Quantum free energy of a three-particle Fermi–Pasta–Ulam chain at T = 1

With ħ and Boltzmann's constant 1, H = (p_x² + p_y² + p_z²)/2 + V on the whole of space, and V = (1/2)x² − (1/2)xy + (1/2)y² − (1/2)yz + (1/2)z² + (1/4)x⁴ + (1/4)(x − y)⁴ + (1/4)(y − z)⁴ + (1/4)z⁴. Bound F = −T ln Z, where Z = tr e^(−H/T).

Bounds are rounded outwards (lower ones down, upper ones up), and the gaps between them come from the printed numbers, unless stated otherwise.

Expanded, V = (1/2)x⁴ − x³y + (3/2)x²y² − xy³ + (1/2)y⁴ − y³z + (3/2)y²z² − yz³ + (1/2)z⁴ + (1/2)x² − (1/2)xy + (1/2)y² − (1/2)yz + (1/2)z².

Take a Gaussian state centred at 0 with covariances [7/15, 4/15, 2/15; 4/15, 3/5, 4/15; 2/15, 4/15, 7/15] in position and [4/3, −1/6, 0; −1/6, 4/3, −1/6; 0, −1/6, 4/3] in momentum. By Wick, ⟨x⁴⟩ = 49/75, ⟨x³y⟩ = 28/75, ⟨x²y²⟩ = 19/45, ⟨xy³⟩ = 12/25, ⟨y⁴⟩ = 27/25, ⟨y³z⟩ = 12/25, ⟨y²z²⟩ = 19/45, ⟨yz³⟩ = 28/75, ⟨z⁴⟩ = 49/75, ⟨x²⟩ = 7/15, ⟨xy⟩ = 4/15, ⟨y²⟩ = 3/5, ⟨yz⟩ = 4/15 and ⟨z²⟩ = 7/15, so ⟨H⟩ = 2 + 49/150 − 28/75 + 19/30 − 12/25 + 27/50 − 12/25 + 19/30 − 28/75 + 49/150 + 7/30 − 2/15 + 3/10 − 2/15 + 7/30 = 244/75. The covariances' product has eigenvalues (n + ½)² = (64 − 23√2)/90, 4/9, (64 + 23√2)/90, and those Bose occupations give the entropy S = Σ[(n + 1)ln(n + 1) − n ln n] ≈ 1.7856. Any state has ⟨H⟩ − TS ≥ F (Gibbs–Bogoliubov), so F ≤ 1.4678.

Oscillator states |n,m,l⟩ of frequencies 2, 2 and 2 have ⟨H⟩ = (3/16)n² + (3/8)nm + (3/16)m² + (3/8)ml + (3/16)l² + (13/8)n + (29/16)m + (13/8)l + 75/32, whose lowest values are 2.344, 4.156, 4.156, 4.344, 5.969, 6.344, 6.344. By Peierls's inequality their Boltzmann factors sum to at most Z, so all those with n, m, l ≤ 9 together give F ≤ 1.8829.

From below, V = (7/6)x² − (7/6)xy + (7/6)y² − (7/6)yz + (7/6)z² − 4/9 + P with P = (1/4)(x² − 2/3)² + (1/4)(x² − 2xy + y² − 2/3)² + (1/4)(y² − 2yz + z² − 2/3)² + (1/4)(z² − 2/3)² ≥ 0. Dropping P lowers every level, and leaves a harmonic well with floor −4/9, Hessian [7/3, −7/6, 0; −7/6, 7/3, −7/6; 0, −7/6, 7/3] and ω² = (14 − 7√2)/6, 7/3, (14 + 7√2)/6. The floor plus Σ T ln(2 sinh(ω/2T)), about −0.4444 − 0.1620 + 0.5190 + 0.8518, gives F ≥ 0.7644.

Another split, picked for its gap in a larger basis, is V = (5/2)x² − (5/2)xy + (5/2)y² − (5/2)yz + (5/2)z² − 4 + P with P = (1/4)(x² − 2)² + (1/4)(x² − 2xy + y² − 2)² + (1/4)(y² − 2yz + z² − 2)² + (1/4)(z² − 2)². Now keep P, and let Π project on the harmonic well's states of few quanta. The levels of ΠHΠ bound F from above. Replacing P by the smaller PΠ(ΠPΠ)⁻¹ΠP (Bazley–Fox) bounds it from below, and changes only finitely many harmonic levels, so the rest sum exactly. Gaps are relative to the estimated mean energy above V's minimum, Δ ≈ 3.21.
quanta | states | F ≥ | F ≤ | gap/Δ | time
1 | 4 | 0.333 | 1.720 | 43% | <0.01 s
2 | 10 | 0.943 | 1.527 | 18% | 0.01 s
3 | 20 | 1.244 | 1.461 | 6.8% | 0.01 s
4 | 35 | 1.358 | 1.436 | 2.4% | 0.03 s
6 | 84 | 1.409 | 1.420 | 0.34% | 0.09 s
8 | 165 | 1.4155 | 1.4170 | 0.047% | 0.3 s
11 | 364 | 1.416318 | 1.416399 | 0.0025% | 1 s
14 | 680 | 1.4163548 | 1.4163597 | 0.00015% | 3 s
With 35 states the first levels lie in [2.1430, 2.1436], [3.06, 3.09], [3.91, 3.95], [4.06, 4.10], [4.53, 4.58], [4.88, 5.07], [5.02, 5.23]. With the first split, 84 states would leave an unrounded gap of 1.0% of Δ. That split's harmonic bound beats the first row's lower bound.

These are the bounds on F over a range of temperatures, with each simple method's parameters chosen anew.
T | harmonic: F ≥ | 680 states | Gaussian: F ≤ | Peierls: F ≤
2 | −2.371 | [−1.184, −1.180] | −1.033 | −0.250
1 | 0.764 | [1.416, 1.417] | 1.468 | 1.883
1/2 | 1.606 | [2.042, 2.043] | 2.069 | 2.307
1/4 | 1.756 | [2.136, 2.137] | 2.158 | 2.339